Delsarte–Yudin bounds for 33 pure states on ℂP² with the frame potential (1 − r²)⁶

N = 33 pure states of a system with 3 levels act as classical particles. Unit vectors x and y have the distance r = √(1 − |⟨x,y⟩|²). The energy E sums (1 − r²)⁶ over all 528 pairs, and E₀ is its minimum.

Bounds are rounded outwards (lower ones down, upper ones up). Gaps come from the printed bounds, and shares of the gap are rounded so that they add up.

With t = |⟨x,y⟩|², a pair has f(t) = t⁶. The zonal polynomials of ℂP² are P₁ = (3t − 1)/2, P₂ = (10t² − 8t + 1)/3, P₃ = (35t³ − 45t² + 15t − 1)/4, P₄ = (126t⁴ − 224t³ + 126t² − 24t + 1)/5, … By the addition theorem, each structure factor S_k = 1 + (2/33) Σ_pairs P_k(t) is a sum of squares. For h = Σ c_k P_k,
E = 544.5 c₀ − 16.5 h(1) + Σ_pairs (f − h) + 16.5 Σ_(k≥1) c_k S_k,
so E₀ ≥ 544.5 c₀ − 16.5 h(1) if h ≤ f and c₁, c₂, … ≥ 0.

Where should h touch f? The uniform moments are ⟨t^j⟩ = 1/3, 1/6, 1/10, 1/15, … If S₁ to S_m vanished, a particle's 32 partners would have Σ t^j = 33⟨t^j⟩ − 1 = 10, 9/2, 23/10, 6/5, … up to j = m. Rule m, the Gauss or Radau quadrature for these sums, puts w partners at each root t of a polynomial. As f's derivatives are nonnegative, its Hermite interpolant there is an h ≤ f. Each has c_k ≥ 0, and proves E₀ ≥ 16.5 Σ w f. The last column is the rule's own 1 + Σ w P_(m+1)(t), which no real configuration can make negative. All entries are calculated from the unrounded t and w.
m | polynomial | t (w) | f(t) | lower bound | S_(m+1)
1 | 16t − 5 | 5/16 (32) | 0.0009313 | 0.49 | −4.6
2 | t(20t − 9) | 0 (9.78), 9/20 (22.22) | 0, 0.008304 | 3.04 | −2.4
3 | 80t² − 52t + 5 | 0.117 (16.96), 0.533 (15.04) | 2.609×10⁻⁶, 0.02284 | 5.667 | 0.35
At m = 4 the rule needs w = −5.5 at t = 0. Rule 3 has S₅ = 3.3, S₆ = 0.086, S₇ = 0.20, S₈ = 1.6, S₉ = 0.98, and nothing negative up to k = 16, so by duality those degrees add nothing.

For an explicit h of degree 3, round the nodes to 0.1, 0.1, 0.55, 0.55 (doubled where h is tangent). Calculated unrounded and shown to 6 decimals, f's divided differences are
order 0: 0.000001, 0.000001, 0.027681, 0.027681
order 1: 0.00006, 0.06151, 0.301971
order 2: 0.136556, 0.534356
order 3: 0.884
h = 0.000001 + 0.00006(t − 0.1) + 0.136556(t − 0.1)² + 0.884(t − 0.1)²(t − 0.55)
= −0.003501 + 0.078829t − 0.526444t² + 0.884t³
= 0.023434 + 0.125383 P₁ + 0.183038 P₂ + 0.101029 P₃.
Here f − h = (t − 0.1)²(t − 0.55)² f⁽⁴⁾(ξ)/24 ≥ 0, h(1) = 0.432884 and E₀ ≥ 5.61.

The best of 1000 numerical descents has, numerically, 33 inequivalent sites, with t from 0.004 to 0.624. Its verified energy gives 5.667 ≤ E₀ ≤ 6.040. Relative to the upper bound, the gap is 92% at degree 1, 50% at 2 and 6.2% at 3.

Of the remaining gap of 0.373, Σ (f − h) supplies 78.5% (all shares are uncertified, and from unrounded values). Here the trial's pairs are assigned to the relaxed optimum's nearest shell in t:
r | partners, relaxed | partners, trial | share of gap
0.684 | 15.0 | 14.97 | 46.0%
0.940 | 17.0 | 17.03 | 32.5%
The S_k supply 21.5%. Forbidding P_k at degree 3 adds the last column to the relative gap. A 0 means zero within the solvers' tolerance.
k | c_k | relaxed S_k | trial S_k | share of gap | loss
1 | 0.121 | 0 | 0.0021 | 1.1% | 94%
2 | 0.173 | 0 | 0.015 | 11.9% | 86%
3 | 0.0977 | 0 | 0.020 | 8.5% | 43%

No slack term can exceed the gap, so a ground state has every r ≥ 0.23 (by interval bounds on the last f − h; the trial's least is 0.613) and S₁ ≤ 0.373/(16.5c₁) ≤ 0.19.